Onsager's lower bound for U¹²⁺

The uranium ion U¹²⁺ has 80 electrons and a fixed nucleus, with H = Σᵢ(−½∇ᵢ² − 92/rᵢ) + W (continuum, nonrelativistic, atomic units), where W sums 1/rᵢⱼ over 3160 pairs. Bound its lowest energy E by replacing W with a one-electron potential.

Bounds are rounded outwards (lower ones down, upper ones up). Gaps and percentages come from the printed numbers.

The Hartree–Fock determinant [Xe] 4f¹⁴ 5d¹⁰ 6s² ¹S gives E ≤ −25629. Its repulsion, 9003, is a spherical Hartree energy of 9428 less X = 425 for exchange and self-interaction. Dropping W leaves hydrogenic shells with 2, 8, 18, 32 and 20 electrons, so E ≥ −92²(2/2 + 8/8 + 18/18 + 32/32 + 20/50) ≥ −37242.

Smear each electron into a unit cloud ∝ exp(−|x − xᵢ|²/s²). By Newton's theorem two clouds repel by at most 1/rᵢⱼ, and the 80 clouds minus any screening charge σ have positive Coulomb energy, a square that we drop. If σ is a sum of Gaussians with charges q and radii a,

W ≥ Σᵢu(rᵢ) − D,  u(r) = Σq erf(r/√(a² + s²))/r − 1/(√(2π)s),  D = ΣΣqq′/√(π(a² + a′²)).

The electrons are now independent, so E is at least the sum of the 80 lowest levels of −½∇² − 92/r + u, less D. One Gaussian, with q = 63.2, a = 0.2 and s = 0.055, makes u = 63.2 erf(r/√0.043025)/r − 1/(0.055√(2π)) and D = 63.2²/(0.2√(2π)) ≤ 7967.36. Sturm counts bound the levels from below, per electron: 1s² −3896.40, 2s² −734.11, 2p⁶ −730.59, 3s² −189.93, 3p⁶ −183.81, 3d¹⁰ −170.63, 4s² −65.58, 4p⁶ −61.23, 4d¹⁰ −51.95, 5s² −37.52, 4f¹⁴ −36.81, 5p⁶ −35.70, 5d¹⁰ −32.05, 5f² −26.33, so E ≥ −19029.36 − 7967.36 ≥ −26997.

Mean radii run from 0.016 to 1.5, so let each electron take, at each r, the allowed s that makes u largest. Each row refits the parameters (the first four rows start from the later ones), and its gap is measured from −25629.

Gaussians in σ | total charge | allowed widths | E ≥ | gap | gap/X | seconds
1 | 63.2 | 0.055 | −26997 | 1368 | 3.22 | 0.7
4 | 79.6 | 0.043 | −26489 | 860 | 2.02 | 0.7
4 | 80 | 0.025, 0.087 | −26196 | 567 | 1.33 | 0.9
5 | 79.84 | 0.019, 0.046, 0.12 | −26122 | 493 | 1.16 | 1
1 | 62.6 | all | −26751 | 1122 | 2.64 | 0.6
2 | 73.7 | all | −26123 | 494 | 1.16 | 0.6
3 | 77.6 | all | −26056 | 427 | 1.00 | 2
4 | 79.6 | all | −26043 | 414 | 0.974 | 2
5 | 79.7 | all | −26041 | 412 | 0.969 | 3

Of the first row's gap, more Gaussians alone remove 37%, free widths alone 18%, and both 70%.

With the single width 0.043, (q, a) = (4.9, 0.05), (15.8, 0.1), (33.9, 0.27), (25, 0.69) gives D ≤ 8939.69 and, per electron, the lower bounds 1s² −3816.93, 2s² −683.04, 2p⁶ −672.17, 3s² −179.64, 3p⁶ −170.82, 3d¹⁰ −150.82, 4s² −55.23, 4p⁶ −50.80, 4d¹⁰ −41.64, 4f¹⁴ −28.42, 5s² −23.49, 5p⁶ −21.75, 5d¹⁰ −18.51, 6s² −15.67, so E ≥ −17548.82 − 8939.69 ≥ −26489.

The last row's (q, a) = (1.6, 0.015), (4.9, 0.042), (14.3, 0.1), (34.6, 0.27), (24.3, 0.7) gives D ≤ 9343.46 (the unrounded sum of self-energies near 68.1, 228, 816, 1769, 337 and cross terms near 198, 255, 231, 62.7, 729, 700, 192, 1939, 555, 1265). At a few radii, with one term for each Gaussian and the smeared electron's self-energy last, adding the terms as rounded:

r | best s | u(r) | screened charge 92 − ru
0.01 | 0.011 | 88 + 125 + 160 + 144 + 39 − 36 = 520 | 86.8
0.03 | 0.017 | 50 + 106 + 155 + 144 + 39 − 23 = 471 | 77.9
0.1 | 0.036 | 16.0 + 48.5 + 116.8 + 137.1 + 38.9 − 11.1 = 346.2 | 57.4
0.3 | 0.084 | 5.3 + 16.3 + 47.6 + 99.9 + 36.7 − 4.7 = 201.1 | 31.7
1 | 0.31 | 1.60 + 4.90 + 14.30 + 34.58 + 22.73 − 1.29 = 76.82 | 15.2
3 | 1.2 | 0.53 + 1.63 + 4.76 + 11.53 + 8.08 − 0.33 = 26.20 | 13.4

Its lowest levels, beside those of the bare nucleus:

subshell | electrons | −92²/2n² | level ≥ | running sum
1s | 2 | −4232 | −3727.56 | −7455.12
2s | 2 | −1058 | −657.49 | −8770.10
2p | 6 | −1058 | −638.19 | −12599.24
3s | 2 | −470 | −173.03 | −12945.30
3p | 6 | −470 | −163.21 | −13924.56
3d | 10 | −470 | −144.34 | −15367.96
4s | 2 | −265 | −49.89 | −15467.74
4p | 6 | −265 | −45.27 | −15739.36
4d | 10 | −265 | −36.49 | −16104.26
4f | 14 | −265 | −24.30 | −16444.46
5s | 2 | −169 | −16.70 | −16477.86
5p | 6 | −169 | −14.84 | −16566.90
5d | 10 | −169 | −11.49 | −16681.80
6s | 2 | −118 | −7.58 | −16696.96

So E ≥ −16696.96 − 9343.46 ≥ −26041, and the gap of 412 is 1.6% of the upper bound's size and 4.6% of the repulsion. Deleting each Gaussian in turn, without refitting, costs 66, 299, 1189, 2327 and 384.

Evaluating each step in the determinant splits the gap (uncertified):

source | first row | last row
smearing | 567 | 178
square: clouds about their mean | 318 | 229
square: that mean minus σ | 392 | 2
the rest: orbital relaxation, mesh and rounding | 91 | 3

The hole energy, u minus the potential of σ, stands in for exchange. Per electron:

orbital | ⟨r⟩ | s there | exchange | hole energy | ratio
1s | 0.016 | 0.013 | −32.4 | −49.9 | 1.5
2s | 0.069 | 0.028 | −13.6 | −23.6 | 1.7
2p | 0.058 | 0.025 | −13.5 | −26.1 | 1.9
3s | 0.17 | 0.054 | −6.99 | −12.6 | 1.8
3p | 0.16 | 0.051 | −6.86 | −13.3 | 1.9
3d | 0.14 | 0.046 | −6.71 | −14.1 | 2.1
4s | 0.36 | 0.099 | −3.80 | −6.88 | 1.8
4p | 0.36 | 0.099 | −3.64 | −6.97 | 1.9
4d | 0.36 | 0.099 | −3.37 | −6.97 | 2.1
4f | 0.35 | 0.096 | −2.94 | −6.82 | 2.3
5s | 0.75 | 0.23 | −1.69 | −3.23 | 1.9
5p | 0.78 | 0.24 | −1.52 | −3.12 | 2.1
5d | 0.85 | 0.26 | −1.20 | −2.83 | 2.4
6s | 1.5 | 0.53 | −0.489 | −1.42 | 2.9

Summed over the determinant's electrons, hole energies overshoot exchange by 35, 96, 124, 116, 29 and 1.9 in shells n = 1, 2, 3, 4, 5 and 6. The gap is 59 times the 6s orbital's binding energy, 6.96, far too coarse for ionization energies.